Is Seidl's plan optimal for four electrons with a softened Coulomb repulsion?

On a continuous line, the unit cells from x = 0 to 9 have constant densities ρ = A 0.2, B 0.35, C 0.5, D 0.65, E 0.65, F 0.6, G 0.5, H 0.35, J 0.2. Pairs at distance d repel with w = 1/√(d² + 2.25). V is the least mean repulsion of any plan, a joint distribution of the 4 positions with density ρ.

Bounds on V are rounded outwards (lower ones down, upper ones up), and percentages come from the printed numbers. Numbers after “at least” are rounded down, and those after “within” up, as is the constant κ.

With ∫xρ = 17.95 and ∫x²ρ ≈ 98.8333, the mean d² of a pair is at most (2/3)(98.8333 − 322.2025/4) ≈ 12.188, which would need a fixed centre of mass. As w is falling and convex in d², V ≥ 1.579.

The running totals of ρ are 0.2, 0.55, 1.05, 1.7, 2.35, 2.95, 3.45, 3.8, 4. Seidl's plan puts particles where they reach t, t + 1, t + 2 and t + 3, for t uniform in (0, 1), moving linearly through
t | positions | repulsion, at the unrounded positions
0 | 0, 2.9, 4.46, 6.1 | 1.873
0.05 | 0.25, 3, 4.54, 6.2 | 1.897
0.2 | 1, 3.23, 4.77, 6.5 | 1.974
0.35 | 1.43, 3.46, 5, 6.8 | 1.999
0.45 | 1.71, 3.62, 5.17, 7 | 2.016
0.55 | 2, 3.77, 5.33, 7.29 | 2.016
0.7 | 2.3, 4, 5.58, 7.71 | 1.988
0.8 | 2.5, 4.15, 5.75, 8 | 1.971
0.95 | 2.8, 4.38, 6, 8.75 | 1.894
1 | 2.9, 4.46, 6.1, 9 | 1.870
Integrating over t gives V ≤ 1.96647. The plan would be optimal if w were convex in d, but w is concave below d ≈ 1.06. The tangent at d = 1.91 stays under w down to 0, and using it on that stretch makes w convex and gives V ≥ 1.96162. The two differ because neighbours come within 1.54.

A plan on cell centres becomes a continuous one, with the same distances, when all particles slide together across their cells. This one gives V ≤ 2.006:
probability | cells | d | repulsion, rounded
0.05 | ACEG | 2, 4, 6, 2, 4, 2 | 0.400 + 0.234 + 0.162 + 0.400 + 0.234 + 0.400 = 1.830
0.15 | ADEG | 3, 4, 6, 1, 3, 2 | 0.298 + 0.234 + 0.162 + 0.555 + 0.298 + 0.400 = 1.947
0.15 | BDEG | 2, 3, 5, 1, 3, 2 | 0.400 + 0.298 + 0.192 + 0.555 + 0.298 + 0.400 = 2.143
0.1 | BDFG | 2, 4, 5, 2, 3, 1 | 0.400 + 0.234 + 0.192 + 0.400 + 0.298 + 0.555 = 2.079
0.1 | BDFH | 2, 4, 6, 2, 4, 2 | 0.400 + 0.234 + 0.162 + 0.400 + 0.234 + 0.400 = 1.830
0.15 | CDFH | 1, 3, 5, 2, 4, 2 | 0.555 + 0.298 + 0.192 + 0.400 + 0.234 + 0.400 = 2.079
0.1 | CEFH | 2, 3, 5, 1, 3, 2 | 0.400 + 0.298 + 0.192 + 0.555 + 0.298 + 0.400 = 2.143
0.15 | CEFJ | 2, 3, 6, 1, 4, 3 | 0.400 + 0.298 + 0.162 + 0.555 + 0.234 + 0.298 = 1.947
0.05 | CEGJ | 2, 4, 6, 2, 4, 2 | 0.400 + 0.234 + 0.162 + 0.400 + 0.234 + 0.400 = 1.830

For a lower bound, take any plan and round each coordinate up or down at random, independently and without bias, to a mesh of spacing h. That adds a variance of h²/6 on average, so if w″ ≤ κ the repulsion rises by at most κh²/6 for each pair, or κh² in all. Here w″ peaks at d² = 3.375, and κ = 0.06 suffices. Whatever the plan, each cell's weight goes equally to its ends, giving node occupations m. So for any potential u on the nodes, the rounded plan costs at least the mesh bound, Σmu + min(repulsion − Σu), minimized over all their configurations. For h = 1, with an optimal u rounded:
x = 0, 1, 2, 3, 4, 5, 6, 7, 8, 9: m = 0.1, 0.275, 0.425, 0.575, 0.65, 0.625, 0.55, 0.425, 0.275, 0.1; u = 0.043, 0.217, 0.413, 0.661, 0.778, 0.736, 0.619, 0.37, 0.174, 0
Rounded down, Σmu is 2.1308 and the minimum is −0.1548, with particles at 0, 3, 5 and 6.

Finer meshes, with upper bounds from sliding plans across cells of side h (the best of which stands for V in gap/V), give
h | nodes | mesh bound | κh², rounded up | V ≥ | V ≤ | gap/V | time
1 | 10 | 1.976 | 0.060 | 1.916 | 2.006 | 4.6% | <0.01 s
1/2 | 19 | 1.9703 | 0.0150 | 1.9553 | 1.9755 | 1.0% | 0.01 s
1/4 | 37 | 1.9669 | 0.0038 | 1.9631 | 1.9690 | 0.30% | 0.05 s
1/8 | 73 | 1.96666 | 0.00094 | 1.96572 | 1.96709 | 0.070% | 0.5 s
1/16 | 145 | 1.96647 | 0.00024 | 1.96623 | 1.96664 | 0.021% | 9 s

The best of these bounds are 1.96623 ≤ V ≤ 1.96647, so Seidl's plan is within 0.013%, but not proved optimal. Changing the range in w = 1/√(d² + s), and taking the better of the mesh h = 1/8 and the bounds from Seidl's plan:
s | V ≥ | V ≤ | Seidl's plan | which is
0.25 | 2.3482 | 2.3483 | 2.3483 | optimal, as the tangent at d = 0.64 leaves w unchanged at all its distances
1 | 2.1739 | 2.1740 | 2.1740 | optimal, as the tangent at d = 1.28 leaves w unchanged at all its distances
6.25 | 1.5888 | 1.5893 | 1.5920 | too high by at least 0.16%
20.25 | 1.09806 | 1.09823 | 1.10485 | too high by at least 0.60%